Quantum Max Cut on a tree with 12 vertices

On 12 qubits, hᵢⱼ = (1 − SWAPᵢⱼ)/2 projects on a singlet. Bound the top eigenvalue λ of Σ hᵢⱼ over the 11 edges 1–2, 2–3, 3–4, 4–5, 4–8, 6–7, 7–8, 8–9, 9–10, 9–12, 11–12.

Bounds are rounded outwards (lower ones down, upper ones up). Percentages come from the printed bounds, and the share of λ that the matching achieves is rounded down.

Any state's score bounds λ from below. A maximum cut, {1,3,5,6,8,10,12} | {2,4,7,9,11}, takes every edge, and scores 11/2 as a product state. Singlets on the matching 2–3, 4–8, 6–7, 9–10, 11–12 leave 1/4 on the other edges, and score 5 + 6/4 = 6.5.

From above, a star of d edges has Σh ≤ (d+1)/2, so the positive parts of 2⟨h⟩ − 1 form a fractional matching. Its dual, yᵢ + yⱼ ≥ 1 with y = 1 on {2,4,7,9,11} (0 elsewhere), gives λ ≤ (11 + 5)/2 = 8.

Squares of Hermitian operators are nonnegative, and expand by h² = h and {hᵢⱼ, hᵢₖ} = (hᵢⱼ + hᵢₖ − hⱼₖ)/2.
  (3 − 2(h₁,₂ + h₂,₃))² = 9 − 6(h₁,₂ + h₂,₃) − 2h₁,₃, weight 10
  (2 − (h₃,₄ + h₄,₅ + h₄,₈))² = 4 − 2(h₃,₄ + h₄,₅ + h₄,₈) − 0.5(h₃,₅ + h₃,₈ + h₅,₈), weight 30
  (3 − 2(h₆,₇ + h₇,₈))² = 9 − 6(h₆,₇ + h₇,₈) − 2h₆,₈, weight 10
  (5 − 3(h₈,₉ + h₉,₁₀) − h₉,₁₂)² = 25 − 15(h₈,₉ + h₉,₁₀) − 6h₉,₁₂ − 4.5h₈,₁₀ − 1.5(h₈,₁₂ + h₁₀,₁₂), weight 4
  (5 − 2h₉,₁₂ − 4h₁₁,₁₂)² = 25 − 12h₉,₁₂ − 20h₁₁,₁₂ − 4h₉,₁₁, weight 3
The weighted sum is ≥ 0, with constant 10×9 + 30×4 + 10×9 + 4×25 + 3×25 = 475. Dropping non-edges, each coefficient of −h should reach 60:
  1–2: 10×6 = 60
  2–3: 10×6 = 60
  3–4: 30×2 = 60
  4–5: 30×2 = 60
  4–8: 30×2 = 60
  6–7: 10×6 = 60
  7–8: 10×6 = 60
  8–9: 4×15 = 60
  9–10: 4×15 = 60
  9–12: 4×6 + 3×12 = 60
  11–12: 3×20 = 60
So λ ≤ 475/60 < 7.9167.

Diagonalization certifies 7.6304 ≤ λ ≤ 7.6305. Measured from the lower end, the stars are 4.8% off and these squares 3.8%. At level k of a hierarchy, a semidefinite program finds the best sum of squares of degree-k polynomials in Paulis or swaps:
  Pauli level 1 (66 moments): λ ≤ 11.0001, 44% off
  swap level 1 (1551 moments, 1 s): λ ≤ 7.6857, 0.72% off
  Pauli level 2 (1551 moments, 2 s): λ ≤ 7.6476, 0.23% off
  swap level 1 plus products of two edges (2881 moments, 8 s): λ ≤ 7.6331, 0.035% off

Uncertified ⟨h⟩ at swap level 1 (in brackets, the top eigenstate): 0.81 (0.83) on 1–2, 0.66 (0.64) on 2–3, 0.61 (0.61) on 3–4, 0.74 (0.75) on 4–5, 0.59 (0.56) on 4–8, 0.84 (0.87) on 6–7, 0.61 (0.58) on 7–8, 0.60 (0.56) on 8–9, 0.80 (0.82) on 9–10, 0.49 (0.48) on 9–12, 0.93 (0.94) on 11–12. The relaxation puts 4.005 on the 10 pairs within {8…12}, where a total spin ≥ 1/2 allows (5 − 1)(5 + 3)/8 = 4. That constraint alone gains almost nothing.

By the printed squares alone, the matching achieves 6.5/7.9167 ≥ 82.1% of λ.